Rotating before bounding: eight Majorana fermions with six couplings

The γᵢ are Hermitian, with γᵢγⱼ + γⱼγᵢ = 2δᵢⱼ, and act on 16 states, of both fermion parities. A string is a Hermitian product such as iγ₁γ₂, and squares to 1. Enclose the lowest eigenvalue E₀ of
  (a) H = −3iγ₂γ₃ − 4iγ₃γ₇ − 2γ₁γ₂γ₃γ₆ + 4γ₂γ₃γ₄γ₅ + γ₃γ₄γ₆γ₇ + 4γ₃γ₄γ₇γ₈
  (b) H = −iγ₂γ₃ + 3iγ₃γ₇ + 4γ₁γ₂γ₃γ₆ − γ₂γ₃γ₄γ₅ − γ₃γ₄γ₆γ₇ + γ₃γ₄γ₇γ₈
  (c) H = −2iγ₂γ₃ + 2iγ₃γ₇ − 2γ₁γ₂γ₃γ₆ − 3γ₂γ₃γ₄γ₅ + γ₃γ₄γ₆γ₇ + γ₃γ₄γ₇γ₈

Bounds, including intermediate ones, are rounded outwards (lower ones down, upper ones up). Percentages come from the rounded numbers as printed.

(a) A sum Σ aP of mutually anticommuting strings squares to Σ a², so it is at least −√(Σ a²). Splitting the terms into such groups,
  −3iγ₂γ₃ + γ₃γ₄γ₆γ₇ + 4γ₃γ₄γ₇γ₈ ≥ −√(9 + 1 + 16) = −√26
  4γ₂γ₃γ₄γ₅ − 4iγ₃γ₇ ≥ −√(16 + 16) = −4√2
  −2γ₁γ₂γ₃γ₆ ≥ −2
and E₀ ≥ −2 − 4√2 − √26 ≥ −12.7559.

A unitary U = exp(iθG/2) keeps the spectrum but changes this bound, so G and θ can be chosen to improve it. A string P that anticommutes with G becomes U†PU = cP + i·sPG, where c = cos θ and s = sin θ. G = iγ₂γ₇ with c = 0.6, s = −0.8 sends
  −3iγ₂γ₃ → −(9i/5)γ₂γ₃ + (12i/5)γ₃γ₇, −4iγ₃γ₇ → −(12i/5)γ₃γ₇ − (16i/5)γ₂γ₃, −2γ₁γ₂γ₃γ₆ → −1.2γ₁γ₂γ₃γ₆ − 1.6γ₁γ₃γ₆γ₇, 4γ₂γ₃γ₄γ₅ → 2.4γ₂γ₃γ₄γ₅ − 3.2γ₃γ₄γ₅γ₇, γ₃γ₄γ₆γ₇ → 0.6γ₃γ₄γ₆γ₇ + 0.8γ₂γ₃γ₄γ₆, 4γ₃γ₄γ₇γ₈ → 2.4γ₃γ₄γ₇γ₈ − 3.2γ₂γ₃γ₄γ₈
and gives H′ = −5iγ₂γ₃ − 1.2γ₁γ₂γ₃γ₆ − 1.6γ₁γ₃γ₆γ₇ + 2.4γ₂γ₃γ₄γ₅ − 3.2γ₃γ₄γ₅γ₇ + 0.6γ₃γ₄γ₆γ₇ + 0.8γ₂γ₃γ₄γ₆ + 2.4γ₃γ₄γ₇γ₈ − 3.2γ₂γ₃γ₄γ₈.

Grouping again,
  −5iγ₂γ₃ − 3.2γ₃γ₄γ₅γ₇ + 0.6γ₃γ₄γ₆γ₇ + 2.4γ₃γ₄γ₇γ₈ ≥ −6.432
  2.4γ₂γ₃γ₄γ₅ − 1.6γ₁γ₃γ₆γ₇ − 3.2γ₂γ₃γ₄γ₈ ≥ −4.309
  −1.2γ₁γ₂γ₃γ₆ + 0.8γ₂γ₃γ₄γ₆ ≥ −1.443
so E₀ ≥ −12.184.

For an upper bound, use the original H and start from the uniform mixture with iγ₂γ₃ = iγ₄γ₅ = 1, iγ₁γ₆ = −1. Apply U in turn for
  G = γ₂γ₄γ₇γ₈, c₁ = 4/5, s₁ = 3/5
  G = γ₂γ₄γ₅γ₇, c₂ = 15/17, s₂ = 8/17
Only products of the fixed strings have nonzero means in the starting state, so ⟨iγ₂γ₃⟩ = ⟨γ₁γ₂γ₃γ₆⟩ = c₁c₂ = 12/17, ⟨iγ₃γ₇⟩ = s₂ = 8/17, ⟨γ₂γ₃γ₄γ₅⟩ = −c₂ = −15/17, ⟨γ₃γ₄γ₆γ₇⟩ = 0, ⟨γ₃γ₄γ₇γ₈⟩ = −s₁ = −3/5. This gives ⟨H⟩ = −3·(12/17) − 4·(8/17) − 2·(12/17) + 4·(−15/17) + 4·(−3/5) = −964/85 ≤ −11.3411.

Hence −12.184 ≤ E₀ ≤ −11.3411, a gap of 7.4% of the trial energy's depth below the spectrum's mean (at 0). Numerically (uncertified) E₀ ≈ −11.6779, so the lower bound has 60% of the slack.

(b) Grouping the terms,
  −iγ₂γ₃ − γ₃γ₄γ₆γ₇ + γ₃γ₄γ₇γ₈ ≥ −√(1 + 1 + 1) = −√3
  4γ₁γ₂γ₃γ₆ + 3iγ₃γ₇ ≥ −√(16 + 9) = −5
  −γ₂γ₃γ₄γ₅ ≥ −1
and E₀ ≥ −6 − √3 ≥ −7.7321.

G = γ₁γ₂γ₆γ₇ with c = 0.6, s = −0.8 sends
  −iγ₂γ₃ → −(3i/5)γ₂γ₃ + 0.8γ₁γ₃γ₆γ₇, 3iγ₃γ₇ → (9i/5)γ₃γ₇ − 2.4γ₁γ₂γ₃γ₆, 4γ₁γ₂γ₃γ₆ → 2.4γ₁γ₂γ₃γ₆ + (16i/5)γ₃γ₇, −γ₂γ₃γ₄γ₅ → −0.6γ₂γ₃γ₄γ₅ − (4i/5)γ₁γ₃γ₄γ₅γ₆γ₇, γ₃γ₄γ₇γ₈ → 0.6γ₃γ₄γ₇γ₈ + (4i/5)γ₁γ₂γ₃γ₄γ₆γ₈
and gives H′ = −(3i/5)γ₂γ₃ + 0.8γ₁γ₃γ₆γ₇ + 5iγ₃γ₇ − 0.6γ₂γ₃γ₄γ₅ − (4i/5)γ₁γ₃γ₄γ₅γ₆γ₇ − γ₃γ₄γ₆γ₇ + 0.6γ₃γ₄γ₇γ₈ + (4i/5)γ₁γ₂γ₃γ₄γ₆γ₈.

Grouping again,
  −(3i/5)γ₂γ₃ + 0.8γ₁γ₃γ₆γ₇ − γ₃γ₄γ₆γ₇ ≥ −1.415
  −0.6γ₂γ₃γ₄γ₅ + 5iγ₃γ₇ + (4i/5)γ₁γ₂γ₃γ₄γ₆γ₈ ≥ −5.1
  −(4i/5)γ₁γ₃γ₄γ₅γ₆γ₇ + 0.6γ₃γ₄γ₇γ₈ ≥ −1
so E₀ ≥ −7.515.

For an upper bound, use the original H and start from the uniform mixture with γ₂γ₃γ₄γ₅ = γ₃γ₄γ₆γ₇ = 1, γ₁γ₂γ₃γ₆ = −1. Apply U in turn for
  G = γ₁γ₂γ₆γ₇, c₁ = 15/17, s₁ = 8/17
  G = γ₂γ₄γ₆γ₇, c₂ = 12/13, s₂ = 5/13
  G = iγ₆γ₈, c₃ = 40/41, s₃ = 9/41
Then ⟨iγ₂γ₃⟩ = s₂ = 5/13, ⟨iγ₃γ₇⟩ = −s₁c₂ = −96/221, ⟨γ₁γ₂γ₃γ₆⟩ = −c₁c₃ = −600/697, ⟨γ₂γ₃γ₄γ₅⟩ = c₁ = 15/17, ⟨γ₃γ₄γ₆γ₇⟩ = c₂c₃ = 480/533, ⟨γ₃γ₄γ₇γ₈⟩ = −c₂s₃ = −108/533. This gives ⟨H⟩ = −5/13 + 3·(−96/221) + 4·(−600/697) − 15/17 − 480/533 − 108/533 ≤ −7.1166.

Hence −7.515 ≤ E₀ ≤ −7.1166, a gap of 5.6% of the trial energy's depth below the spectrum's mean (at 0). Numerically E₀ ≈ −7.3244, so the upper bound has 52% of the slack.

(c) Grouping the terms,
  −2iγ₂γ₃ + γ₃γ₄γ₆γ₇ + γ₃γ₄γ₇γ₈ ≥ −√(4 + 1 + 1) = −√6
  −3γ₂γ₃γ₄γ₅ + 2iγ₃γ₇ ≥ −√(9 + 4) = −√13
  −2γ₁γ₂γ₃γ₆ ≥ −2
and E₀ ≥ −2 − √6 − √13 ≥ −8.0551.

G = iγ₂γ₇ with c = 0.6, s = 0.8 sends
  −2iγ₂γ₃ → −(6i/5)γ₂γ₃ − (8i/5)γ₃γ₇, 2iγ₃γ₇ → (6i/5)γ₃γ₇ − (8i/5)γ₂γ₃, −2γ₁γ₂γ₃γ₆ → −1.2γ₁γ₂γ₃γ₆ + 1.6γ₁γ₃γ₆γ₇, −3γ₂γ₃γ₄γ₅ → −1.8γ₂γ₃γ₄γ₅ − 2.4γ₃γ₄γ₅γ₇, γ₃γ₄γ₆γ₇ → 0.6γ₃γ₄γ₆γ₇ − 0.8γ₂γ₃γ₄γ₆, γ₃γ₄γ₇γ₈ → 0.6γ₃γ₄γ₇γ₈ + 0.8γ₂γ₃γ₄γ₈
and gives H′ = −(14i/5)γ₂γ₃ − (2i/5)γ₃γ₇ − 1.2γ₁γ₂γ₃γ₆ + 1.6γ₁γ₃γ₆γ₇ − 1.8γ₂γ₃γ₄γ₅ − 2.4γ₃γ₄γ₅γ₇ + 0.6γ₃γ₄γ₆γ₇ − 0.8γ₂γ₃γ₄γ₆ + 0.6γ₃γ₄γ₇γ₈ + 0.8γ₂γ₃γ₄γ₈.

Grouping again,
  −(14i/5)γ₂γ₃ − 2.4γ₃γ₄γ₅γ₇ + 0.6γ₃γ₄γ₆γ₇ + 0.6γ₃γ₄γ₇γ₈ ≥ −3.785
  −1.8γ₂γ₃γ₄γ₅ + 1.6γ₁γ₃γ₆γ₇ + 0.8γ₂γ₃γ₄γ₈ ≥ −2.538
  −1.2γ₁γ₂γ₃γ₆ − 0.8γ₂γ₃γ₄γ₆ − (2i/5)γ₃γ₇ ≥ −1.497
so E₀ ≥ −7.82.

For an upper bound, use the original H and start from the uniform mixture with γ₂γ₃γ₄γ₅ = γ₁γ₂γ₃γ₆ = 1, γ₃γ₄γ₆γ₇ = −1. Apply U in turn for
  G = γ₂γ₄γ₆γ₇, c₁ = 3/5, s₁ = −4/5
  G = γ₁γ₂γ₆γ₇, c₂ = 24/25, s₂ = −7/25
  G = iγ₁γ₂γ₄γ₆γ₇γ₈, c₃ = 40/41, s₃ = −9/41
Then ⟨iγ₂γ₃⟩ = −s₁c₂c₃ = 768/1025, ⟨iγ₃γ₇⟩ = s₂c₃ = −56/205, ⟨γ₁γ₂γ₃γ₆⟩ = c₂c₃ = 192/205, ⟨γ₂γ₃γ₄γ₅⟩ = c₂ = 24/25, ⟨γ₃γ₄γ₆γ₇⟩ = −c₁c₃ = −24/41, ⟨γ₃γ₄γ₇γ₈⟩ = c₂s₃ = −216/1025. This gives ⟨H⟩ = −2·(768/1025) + 2·(−56/205) − 2·(192/205) − 3·(24/25) − 24/41 − 216/1025 = −7784/1025 ≤ −7.5941.

Hence −7.82 ≤ E₀ ≤ −7.5941, a gap of 3.0% of the trial energy's depth below the spectrum's mean (at 0). Numerically E₀ ≈ −7.6613, so the lower bound has 70% of the slack.